Can He₂H₃⁶⁺ as a piece of the triangular lattice hold together at any size?

Nuclei 1–5, of charges 2, 1, 1, 1, 2, are fixed in the xy plane at (0,1), (1,0), (2,1), (3,0) and (4,1), with x in units of 0.5a and y in units of 0.5a√3. An electron in ℝ³, at distances r₁, …, r₅ from them, has H = −½Δ − 2/r₁ − 1/r₂ − 1/r₃ − 1/r₄ − 2/r₅ in atomic units. Does its ground energy E(a), plus the nuclear repulsion, ever fall below He⁺'s −2? If the charges are multiplied by t, below which t* does some size fall under the scaled atom's −2t²?

Bounds are rounded outwards (lower ones down, upper ones up), with coefficients of −1/a² rounded up and sizes after "up to" rounded down. The gap comes from the printed bounds.

The point group C₂v makes the sites within {1,5} and {2,4} equivalent. The repulsion is u/a with u = 11/1 + 4/1.73 + 4/2, which with exact distances is between 15.3 and 15.4. So He₂H₃⁶⁺ can be bound only where B = a(−2 − E) exceeds u.

Large a. For any vector field F, ‖∇ψ + Fψ‖² ≥ 0 shows that E is above the least value of W = potential + ½div F − ½F². Take F radial, of size Z(1 − r²/(0.5a)²), within 0.5a of each nucleus Z, and zero elsewhere. There the other charges Z′, at distances xa, attract by at most Φ/a + Gr/a², with Φ = Σ Z′/x and G = Σ Z′/(x(x − 0.5)). So W ≥ −Z²/2 − Φ/a − Gr/a² + (Z²r²/2 − 2Zr)/(0.5a)². Minimizing over r leaves −Z²/2 − Φ/a − (2 + 0.25G/Z)²/(0.5a²). Outside, W is harmonic, and it jumps up on leaving a sphere, so it is no lower. With exact distances and Φ and G rounded up, E is above the least of these:
site 1: Φ = 2/1 + 1/1.73 + 2/2 ≈ 3.58 and G = 2/(1×0.5) + 1/(1.73×1.23) + 2/(2×1.5) ≈ 5.14, giving −2 − 3.58/a − 14/a²;
site 2: Φ = 4/1 + 2/1.73 ≈ 5.16 and G = 4/(1×0.5) + 2/(1.73×1.23) ≈ 8.94, giving −0.5 − 5.16/a − 35.9/a²;
site 3: Φ = 6/1 ≈ 6 and G = 6/(1×0.5) ≈ 12, giving −0.5 − 6/a − 50/a².

Small a. E rises with a (Lieb–Simon) from the united atom's −24.5, so B ≤ u up to a = 15.3/22.5 ≥ 0.68. Birman–Schwinger floors carry that on. They keep 3 shells of Sturmians a site, and overstate the attraction by giving all later shells the next one's strength, 1/4:
E(0.68) ≥ −8.41 covers a ≤ 15.3/6.41, so up to 2.3.
E(2.3) ≥ −5.3 covers a ≤ 15.3/3.3, so up to 4.6.
From 4.6 on, the large-a formula gives B ≤ 10.0 ≤ 15.3. So no size of this He₂H₃⁶⁺ is bound. With 1 and 2 shells the steps only get to 1.8 and 3.2. It takes 2 steps with 3 shells (40 ms) and 2 steps with 4 shells (50 ms).

Charges times t, at size a/t, have t² times the energy and t³ times the repulsion, so t* = sup B/u. (Below it the cluster beats one atom and bare nuclei, though it may still break up in other ways.) The floors below use 12 shells, or where starred Neumann bracketing with a sphere around each nucleus. Between rows E rises, and a²E lies above its chord, being a minimum of functions linear in a. That gives a ceiling on B throughout the stretch from the row before. The last column, from Gaussians, is uncertified.
a | E ≥ | B ≤ | B ≤, throughout | B ≈
0.25 | −14.63 | 3.16 | 3.66 | 3.15
0.5 | −10.08 | 4.04 | 4.04 | 4.04
0.75 | −7.771 | 4.33 | 4.33 | 4.33
1 | −6.373 | 4.38 | 4.40 | 4.37
1.25 | −5.439 | 4.30 | 4.38 | 4.29
1.5 | −4.780 | 4.17 | 4.30 | 4.15
2 | −3.958 | 3.92 | 4.17 | 3.86
2.5 | −3.533 | 3.84 | 3.94 | 3.69
3 | −3.300 | 3.90 | 3.92 | 3.62
4 | −3.060 | 4.24 | 4.28 | 3.59
5 | −2.952 | 4.76 | 4.76 | 3.58
6 | −2.900 | 5.40 | 5.40 | 3.58
7.5 | −2.684* | 5.13 | 5.46 | 3.58
Beyond 7.5, the large-a formula gives B ≤ 5.45. At a = 1 a Sturmian trial function has E ≤ −6.36, so B reaches 4.36. The ceiling 5.46 comes from 6 ≤ a ≤ 7.5, where B is really about 3.58, so most of the slack there is in the floors. So 4.36/15.4 ≤ t* ≤ 5.46/15.3, or t* is in [0.283, 0.357], a gap of 26% of the lower end.